Bounds on ground-state correlations in the ionic t–V model on the chain at n = 3/4

Spinless fermions move on an infinite one-dimensional lattice with sites A and B in each cell. Each cell's bonds, with the far end's cell offset in brackets, are A–B, B–A(1). Each site has two bonds.

  H = Σ_bonds [−t T_ij + V n_i n_j] + Σ_sites ε n_i,

with T_ij = c†_i c_j + h.c. and n_i = c†_i c_i. Here t = 1 and V = 0.5; ε = 1 on A; ε = −1 on B. There are n = 3/4 fermions per site, or 3/2 per cell, and e is the ground-state energy per site. What can be proved about ⟨n(A0)⟩ and ⟨T(A0,B0)⟩ and about other local means, in any ground state averaged over the translations and point symmetries of H? Sites are named by position, so B1 is site B of cell 1.

Bounds and proved ranges are rounded outwards (lower ends down, upper ends up), and a tiny safety margin can shift even round values. Percentages and ratios come from the printed numbers.

The state's expectation values (moments) have the given density, and obey four more kinds of constraint. Minimizing and maximizing a mean over all symmetric moments that do so is a semidefinite program, whose dual certifies the range.

Positivity: ⟨O†O⟩ ≥ 0 for every O on one bond, and for all linear combinations of the following. Operators are taken from windows: those of radius 0 to 15, counted in bonds, around the sites A0 B0 A1 B1 A2 B2 A3 B3 hold 8, 10, 12, 14, …, 36 and 38 sites. The largest supplies c_i. That of radius 6 supplies n_i; c†_i c_j; c_i c_j; ñ_i c_j. Here a pair i, j is a bond; ñ_i = n_i − ½. Adjoints are included. Positivity is also imposed for all O on the sites A0 B0 A1 B1 A2 B2. These involve 695 moments and give e ≥ −0.26264.

Energy: a ground state lies below every trial state. Uncorrelated sites, filled at random so as to minimize just the on-site terms, have energy 0. A Hartree–Fock state with about equal densities on equivalent sites gives e ≤ −0.26094. Matrix-product states of bond dimension 16, 40 and 100 give e ≤ −0.26139, −0.26142 and −0.26143. So the moments' energy is held below −0.26143.

Stationarity: ⟨[H, O]⟩ = 0 for every number-conserving O. A search among O of low degree gave 20 independent equations with no new moments, raising the bound to −0.26257. An example follows.
O = c†_i c_j − h.c., with i = B1, j = A1, gives after merging equivalent terms
  −2⟨n(A1)⟩ + 2⟨n(B1)⟩ − 2⟨T(A1,B1)⟩ − ⟨T(A1,A2)⟩ + ⟨T(B0,B1)⟩ + 0.5⟨n(A1) T(B1,A2)⟩ − 0.5⟨n(B0) T(A1,B1)⟩ = 0.
From the best trial state's unrounded means these terms are about −1.25, 1.75, −0.78, 0.47, −0.17, 0.17 and −0.19, which cancel to two decimals. Without stationarity, the moments found at the lowest and highest ⟨n(A0)⟩ make it 0.13 and −0.12.

Stability: the state is a ground state of H − μN for some chemical potential μ, so ⟨O†[H − μN, O]⟩ ≥ 0. This is imposed for linear combinations of one-site operators from the window of radius 6. Since μ is unknown, they have to conserve N. For Hermitian O it is the sum rule ⟨[O, [H, O]]⟩ ≥ 0:
  O = n(A0) gives 2⟨T(A0,B0)⟩ ≥ 0.

The table has the proved ranges as constraints are added, and then as some are weakened again.
constraints | ⟨n(A0)⟩ | ⟨T(A0,B0)⟩ | seconds
single bonds and energy | 0.5574 to 0.7380 | 0.3188 to 0.4995 | <0.1
positivity and energy | 0.6120 to 0.6419 | 0.3757 to 0.4061 | 4
+ stationarity | 0.6259 to 0.6276 | 0.3901 to 0.3922 | 4
+ stability | 0.6259 to 0.6276 | 0.3901 to 0.3922 | 4
no energy ceiling | 0.5405 to 0.9013 | −0.0001 to 0.3922 | 3
no energy ceiling and no stability | 0.5405 to 0.9396 | −0.3962 to 0.3922 | 3
For ⟨T(A0,B0)⟩, stationarity narrows the range by 93%. With no ceiling it is 187 times as wide, and there stability cuts 50% of the range.

With all constraints, the proved ranges are these, beside uncertified values.
mean | bonds apart | proved range | best trial state | mean field
⟨n(A0)⟩ | 0 | 0.6259 to 0.6276 | 0.6262 | 0.6258
⟨n(B0)⟩ | 0 | 0.8724 to 0.8741 | 0.8738 | 0.8742
⟨T(A0,B0)⟩ | 1 | 0.3901 to 0.3922 | 0.3911 | 0.3912
⟨T(A0,A1)⟩ | 2 | −0.4725 to −0.4633 | −0.4692 | −0.4706
⟨T(B0,B1)⟩ | 2 | −0.1676 to −0.1640 | −0.1658 | −0.1660
⟨T(A0,B1)⟩ | 3 | 0.1294 to 0.1383 | 0.1358 | 0.1362
⟨T(A0,A2)⟩ | 4 | 0.000 to 0.026 | 0.012 | 0.013
⟨T(B0,B2)⟩ | 4 | −0.0142 to −0.0069 | −0.0128 | −0.0128
⟨n(A0) n(B0)⟩ | 1 | 0.5048 to 0.5080 | 0.5070 | 0.5088
⟨n(A0) n(A1)⟩ | 2 | 0.311 to 0.345 | 0.334 | 0.336
⟨n(B0) n(B1)⟩ | 2 | 0.7525 to 0.7577 | 0.7565 | 0.7573
⟨n(A0) n(B1)⟩ | 3 | 0.5386 to 0.5475 | 0.5437 | 0.5424
⟨n(B0) n(B2)⟩ | 4 | 0.7595 to 0.7660 | 0.7639 | 0.7642
⟨n(A0) n(A2)⟩ | 4 | 0.363 to 0.426 | 0.395 | 0.392

The ranges prove, for instance, ⟨n(B0)⟩ > ⟨n(A0)⟩, ⟨n(B0) n(B1)⟩ > ⟨n(A0) n(A1)⟩ and ⟨n(B0) n(B2)⟩ > ⟨n(A0) n(A2)⟩. They exclude the mean-field value of ⟨n(A0)⟩, ⟨n(B0)⟩ and ⟨n(A0) n(B0)⟩. The energy itself is known to 0.44% of the 0.26143 gained over the uncorrelated sites: −0.26257 ≤ e ≤ −0.26143.